Solvable potentials from below for a quadratic-plus-quartic potential in two dimensions

(a) A particle in two dimensions has H = −∇² + V with V = r⁴ + r² (ħ²/2m = 1). E₀ < E₁ < … are its levels with angular momentum ℓ = 1. Bound the first levels from below, each by its own solvable potential, and enclose the spacing E₁ − E₀.
(b) As in (a), with V = r⁴ + 4r².
(c) As in (a), with V = r⁴ + 9r².

Bounds are rounded outwards (lower ones down, upper ones up). Percentages and bounds on E₁ − E₀ come from the rounded numbers as printed.

(a) Writing ψ = re^(iθ)f(r) makes f a radial function in 4 dimensions, with ∇²f = f″ + 3f′/r and weight r³.

By the min–max principle, V ≥ V₀ + C everywhere puts each level at least C above the matching level of V₀. The best V₀ can differ for each n.

Level n = 0. The harmonic potential V₀ = 25r²/9 has levels eₙ = (5/3)(4n + 4). Since
  V − V₀ + 64/81 = r⁴ − 16r²/9 + 64/81 = (r² − 8/9)² ≥ 0
min–max gives E₀ ≥ 20/3 − 64/81 = 476/81.

Level n = 1. The harmonic potential V₀ = 4r² has levels eₙ = 2(4n + 4). Since
  V − V₀ + 9/4 = r⁴ − 3r² + 9/4 = (r² − 3/2)² ≥ 0
min–max gives E₁ ≥ 16 − 9/4 = 55/4.

Level n = 2. The harmonic potential V₀ = 25r²/4 has levels eₙ = (5/2)(4n + 4). Since
  V − V₀ + 441/64 = r⁴ − 21r²/4 + 441/64 = (r² − 21/8)² ≥ 0
min–max gives E₂ ≥ 30 − 441/64 = 1479/64.

Upper bounds. The eigenvalues of H on any two-dimensional subspace, its Ritz values, lie above E₀ and E₁ in turn. Take φ = r^(1/4) e^(−5r²/4) and the orthogonal χ = (r² − 9/10)φ. Matrix elements are taken as (g, Hh) = ∫(g′h′ + Vgh). Averaging over the normalized φ², ⟨rⁿ⁺²⟩/⟨rⁿ⟩ = (2n + 9)/10, so ⟨1/r²⟩ = 2, ⟨r²⟩ = 9/10, ⟨r⁴⟩ = 117/100, ⟨r⁶⟩ = 1989/1000 and ⟨r⁸⟩ = 41769/10000. Then
  (φ, Hφ) = ⟨r⁴ + 29r²/4 − 5/4 + 1/(16r²)⟩ = 117/100 + 261/40 − 5/4 + 1/8 = 657/100
  (φ, Hχ) = ⟨r⁶ + 127r⁴/20 − 511r²/40 + 27/16 − 9/(160r²)⟩ = 1989/1000 + 14859/2000 − 4599/400 + 27/16 − 9/80 = −63/125
  (χ, Hχ) = ⟨r⁸ + 109r⁶/20 − 2349r⁴/100 + 4437r²/200 − 81/40 + 81/(1600r²)⟩ = 41769/10000 + 216801/20000 − 274833/10000 + 39933/2000 − 81/40 + 81/800 = 13941/2500
  ‖χ‖² = ⟨r⁴ − 9r²/5 + 81/100⟩ = 117/100 − 81/50 + 81/100 = 9/25
The Ritz values solve (E − 657/100)(E − 1549/100) = 441/625, so E₀ ≤ 1103/100 − √((223/50)² + 441/625) < 6.50 and E₁ ≤ 1103/100 + √((223/50)² + 441/625) < 15.57.

So 5.87 ≤ E₀ ≤ 6.50 and 13.75 ≤ E₁ ≤ 15.57, which gives 7.25 ≤ E₁ − E₀ ≤ 9.70. Numerically (not certified) the levels are 6.463, 15.483 and 25.969, so the lower bounds 5.87, 13.75 and 23.10 miss by 6.6%, 19% and 32% of the first spacing.

(b) Level n = 0. The harmonic potential V₀ = 49r²/9 has levels eₙ = (7/3)(4n + 4). Since
  V − V₀ + 169/324 = r⁴ − 13r²/9 + 169/324 = (r² − 13/18)² ≥ 0
min–max gives E₀ ≥ 28/3 − 169/324 = 2855/324.

Level n = 1. The harmonic potential V₀ = 64r²/9 has levels eₙ = (8/3)(4n + 4). Since
  V − V₀ + 196/81 = r⁴ − 28r²/9 + 196/81 = (r² − 14/9)² ≥ 0
min–max gives E₁ ≥ 64/3 − 196/81 = 1532/81.

Level n = 2. The harmonic potential V₀ = 9r² has levels eₙ = 3(4n + 4). Since
  V − V₀ + 25/4 = r⁴ − 5r² + 25/4 = (r² − 5/2)² ≥ 0
min–max gives E₂ ≥ 36 − 25/4 = 119/4.

Upper bounds. Take φ = e^(−11r²/8) and the orthogonal χ = (r² − 8/11)φ. Averaging over the normalized φ², ⟨rⁿ⁺²⟩/⟨rⁿ⟩ = 2(n + 4)/11, so ⟨r²⟩ = 8/11, ⟨r⁴⟩ = 96/121, ⟨r⁶⟩ = 1536/1331 and ⟨r⁸⟩ = 30720/14641. Then
  (φ, Hφ) = ⟨r⁴ + 185r²/16⟩ = 96/121 + 185/22 = 2227/242
  (φ, Hχ) = ⟨r⁶ + 1907r⁴/176 − 153r²/11⟩ = 1536/1331 + 11442/1331 − 1224/121 = −486/1331
  (χ, Hχ) = ⟨r⁸ + 1779r⁶/176 − 3302r⁴/121 + 2192r²/121⟩ = 30720/14641 + 170784/14641 − 316992/14641 + 17536/1331 = 77408/14641
  ‖χ‖² = ⟨r⁴ − 16r²/11 + 64/121⟩ = 96/121 − 128/121 + 64/121 = 32/121
The Ritz values solve (E − 2227/242)(E − 2419/121) = 59049/117128, so E₀ ≤ 7065/484 − √((2611/484)² + 59049/117128) < 9.16 and E₁ ≤ 7065/484 + √((2611/484)² + 59049/117128) < 20.04.

So 8.81 ≤ E₀ ≤ 9.16 and 18.91 ≤ E₁ ≤ 20.04, which gives 9.75 ≤ E₁ − E₀ ≤ 11.23. Numerically (not certified) the levels are 9.147, 19.989 and 32.034, so the lower bounds 8.81, 18.91 and 29.75 miss by 3.1%, 10% and 21% of the first spacing.

(c) Level n = 0. The harmonic potential V₀ = 169r²/16 has levels eₙ = (13/4)(4n + 4). Since
  V − V₀ + 5/8 = r⁴ − 25r²/16 + 5/8 = (r² − 25/32)² + 15/1024 ≥ 0
min–max gives E₀ ≥ 13 − 5/8 = 99/8.

Level n = 1. The harmonic potential V₀ = 100r²/9 has levels eₙ = (10/3)(4n + 4). Since
  V − V₀ + 9/8 = r⁴ − 19r²/9 + 9/8 = (r² − 19/18)² + 7/648 ≥ 0
min–max gives E₁ ≥ 80/3 − 9/8 = 613/24.

Level n = 2. The harmonic potential V₀ = 49r²/4 has levels eₙ = (7/2)(4n + 4). Since
  V − V₀ + 169/64 = r⁴ − 13r²/4 + 169/64 = (r² − 13/8)² ≥ 0
min–max gives E₂ ≥ 42 − 169/64 = 2519/64.

Upper bounds. Take φ = e^(−7r²/4) and the orthogonal χ = (r² − 4/7)φ. Averaging over the normalized φ², ⟨rⁿ⁺²⟩/⟨rⁿ⟩ = (n + 4)/7, so ⟨r²⟩ = 4/7, ⟨r⁴⟩ = 24/49, ⟨r⁶⟩ = 192/343 and ⟨r⁸⟩ = 1920/2401. Then
  (φ, Hφ) = ⟨r⁴ + 85r²/4⟩ = 24/49 + 85/7 = 619/49
  (φ, Hχ) = ⟨r⁶ + 579r⁴/28 − 134r²/7⟩ = 192/343 + 3474/343 − 536/49 = −86/343
  (χ, Hχ) = ⟨r⁸ + 563r⁶/28 − 1860r⁴/49 + 928r²/49⟩ = 1920/2401 + 27024/2401 − 44640/2401 + 3712/343 = 10288/2401
  ‖χ‖² = ⟨r⁴ − 8r²/7 + 16/49⟩ = 24/49 − 32/49 + 16/49 = 8/49
The Ritz values solve (E − 619/49)(E − 1286/49) = 1849/4802, so E₀ ≤ 1905/98 − √((667/98)² + 1849/4802) < 12.61 and E₁ ≤ 1905/98 + √((667/98)² + 1849/4802) < 26.28.

So 12.37 ≤ E₀ ≤ 12.61 and 25.54 ≤ E₁ ≤ 26.28, which gives 12.93 ≤ E₁ − E₀ ≤ 13.91. Numerically (not certified) the levels are 12.602, 26.251 and 40.768, so the lower bounds 12.37, 25.54 and 39.35 miss by 1.7%, 5.2% and 10% of the first spacing.